A particle in a polyomino of 17 squares

· · · · A · · ·
· · · B C D E ·
· · F G H I J K
L M N O · · · ·
· P Q · · · · ·

A to Q are unit squares. Bound the lowest eigenvalue λ of the continuum −∇² in the lettered region, with ψ = 0 on its walls. How is the kinetic energy shared between the directions?

Bounds, including the ranges in percent, are rounded outwards (lower ones down, upper ones up). Gaps and those ranges come from the printed bounds.

Enlarging the region lowers λ, so the enclosing 8×5 box gives λ ≥ π²(1/64 + 1/25) ≥ 0.5489. Rounding it into a disc of the same area 17 also lowers it (Faber–Krahn), so λ ≥ 2.4048²π/17 ≥ 1.068. Along a wall-to-wall chord of length ℓ, the kinetic energy is at least π²/ℓ² per unit probability. Summed over the axis-parallel chords through a point, 1/ℓ² is 1/36 + 1/9 = 5/36 in F, G and H; 1/16 + 1/9 = 25/144 in B, C, N and O; 1/36 + 1/4 = 5/18 in I and J; 1/16 + 1/4 = 5/16 in D, E and M; 1/9 + 1/4 = 13/36 in Q; 1/4 + 1/4 = 1/2 in P; and no less in A, K and L. So λ ≥ 5π²/36 ≥ 1.370.

The inscribed 4×2 rectangle BCDEGHIJ gives λ ≤ 5π²/16 ≤ 3.085. A better trial state mixes the normalized ground states of four rectangles, each extended by zero: u₁ on BCDEGHIJ (4×2, level 3.085), u₂ on FGNO (2×2, level 4.935), u₃ on MNPQ (2×2, level 4.935) and u₄ on ACH (1×3, level 10.97). Where they overlap, (∫uᵢuⱼ, ∫∇uᵢ·∇uⱼ) is (0.0395, −0.250) for u₁u₂; (0.469, 0.805) for u₁u₄; (0.101, −0.500) for u₂u₃. These are rounded to the safe side, and ψ = 10u₁ + 2u₂ + u₃ + u₄ has ∫ψ² ≥ 117.364 and ∫|∇ψ|² ≤ 348.245, so λ ≤ 2.968.

Hersch's method gives each shared edge its own number p, and adds p∫ψ² over that edge to the energy on one side and −p∫ψ² on the other, which changes nothing in total. Each square then separates into intervals with these Robin coefficients at their ends (∞ at walls), and λ is at least the lowest square's level. The table gives each interval's two coefficients and its ground state, with rounded constants and coordinates measured within the square, and adds up the exact levels, each rounded down.

square | x ends: ground state | y ends: ground state | level ≥
A | (∞, ∞): sin(πx) | (−2.7, ∞): sinh(2.67(1−y)) | 9.869 − 7.153 = 2.716
B | (∞, −0.4): sin(1.26x) | (−0.7, ∞): sin(0.921(1−y)) | 1.598 + 0.847 = 2.445
C | (0.4, 0.7): cos(0.995x − 0.38) | (0, 2.7): cos(1.16y) | 0.990 + 1.354 = 2.344
D | (−0.7, 0.8): sinh(0.668(1−x) + 1.2) | (0.2, ∞): sin(1.69(1−y)) | −0.446 + 2.851 = 2.405
E | (−0.8, ∞): sin(0.759(1−x)) | (−0.3, ∞): sin(1.35(1−y)) | 0.576 + 1.829 = 2.405
F | (∞, −0.9): sin(0.542x) | (−0.2, ∞): sin(1.43(1−y)) | 0.294 + 2.050 = 2.344
G | (0.9, 0.3): cos(1.01x − 0.73) | (0.8, 0.7): cos(1.15y − 0.61) | 1.027 + 1.328 = 2.355
H | (−0.3, 0.3): exp(−0.3x) | (∞, 0): sin(πy/2) | −0.090 + 2.467 = 2.377
I | (−0.3, 1): sin(0.568(1−x) + 0.52) | (∞, −0.2): sin(1.43y) | 0.322 + 2.050 = 2.372
J | (−1, 2.7): sinh(0.805(1−x) + 0.31) | (∞, 0.3): sin(1.74y) | −0.648 + 3.032 = 2.384
K | (−2.7, ∞): sinh(2.67(1−x)) | (∞, ∞): sin(πy) | −7.153 + 9.869 = 2.716
L | (∞, −2.7): sinh(2.67x) | (∞, ∞): sin(πy) | −7.153 + 9.869 = 2.716
M | (2.7, −1.2): sinh(1.09x + 0.43) | (0.6, ∞): sin(1.88(1−y)) | −1.189 + 3.533 = 2.344
N | (1.2, 0.3): cos(1.10x − 0.83) | (1.3, 0.2): cos(1.07y − 0.88) | 1.203 + 1.140 = 2.343
O | (−0.3, ∞): sin(1.35(1−x)) | (∞, −0.8): sin(0.759y) | 1.829 + 0.576 = 2.405
P | (∞, −0.5): sin(1.17x) | (∞, −0.6): sin(1.05y) | 1.358 + 1.108 = 2.466
Q | (0.5, ∞): sin(1.84(1−x)) | (∞, −1.3): sinh(0.978y) | 3.373 − 0.956 = 2.417

Hence λ ≥ 2.343, set by N. Subdividing tightens this. Each row below uses the optimal p on its grid for the lower bound, and Rayleigh–Ritz with piecewise biquadratic functions for the upper one. Graded parts grow as 1:3:5:… from both ends.

parts per side | numbers p | functions | lower | upper | gap/upper | time
1 | 21 | 43 | 2.378 | 2.761 | 14% | 6 ms
2 equal | 110 | 221 | 2.553 | 2.730 | 6.5% | 20 ms
4 equal | 492 | 985 | 2.640 | 2.718 | 2.9% | 40 ms
8 equal | 2072 | 4145 | 2.679 | 2.713 | 1.3% | 0.1 s
8 graded | 2072 | 4145 | 2.691 | 2.710 | 0.70% | 0.2 s
16 graded | 8496 | 16993 | 2.7040 | 2.7091 | 0.19% | 0.7 s

The certificate's 2.343 closes 73% of the gap between the chords' 1.370 and the upper bound 2.7091.

Let T be the ground state's kinetic energy along the x axis. Multiplying that term by t is the same as dividing lengths along the axis by √t, and the new level is at most 2.7091 + (t − 1)T.

t | lower | upper | hence
0.25 | 1.8591 | 1.8683 | T ≤ 1.14
0.64 | 2.3944 | 2.4041 | T ≤ 0.875
0.81 | 2.5511 | 2.5603 | T ≤ 0.832
1.21 | 2.8475 | 2.8557 | T ≥ 0.659
1.44 | 2.9951 | 3.0031 | T ≥ 0.650
4 | 4.3595 | 4.3691 | T ≥ 0.550

With 2.7040 ≤ λ ≤ 2.7091, T is 24% to 31% of λ along x (the best trial state has 27.1%).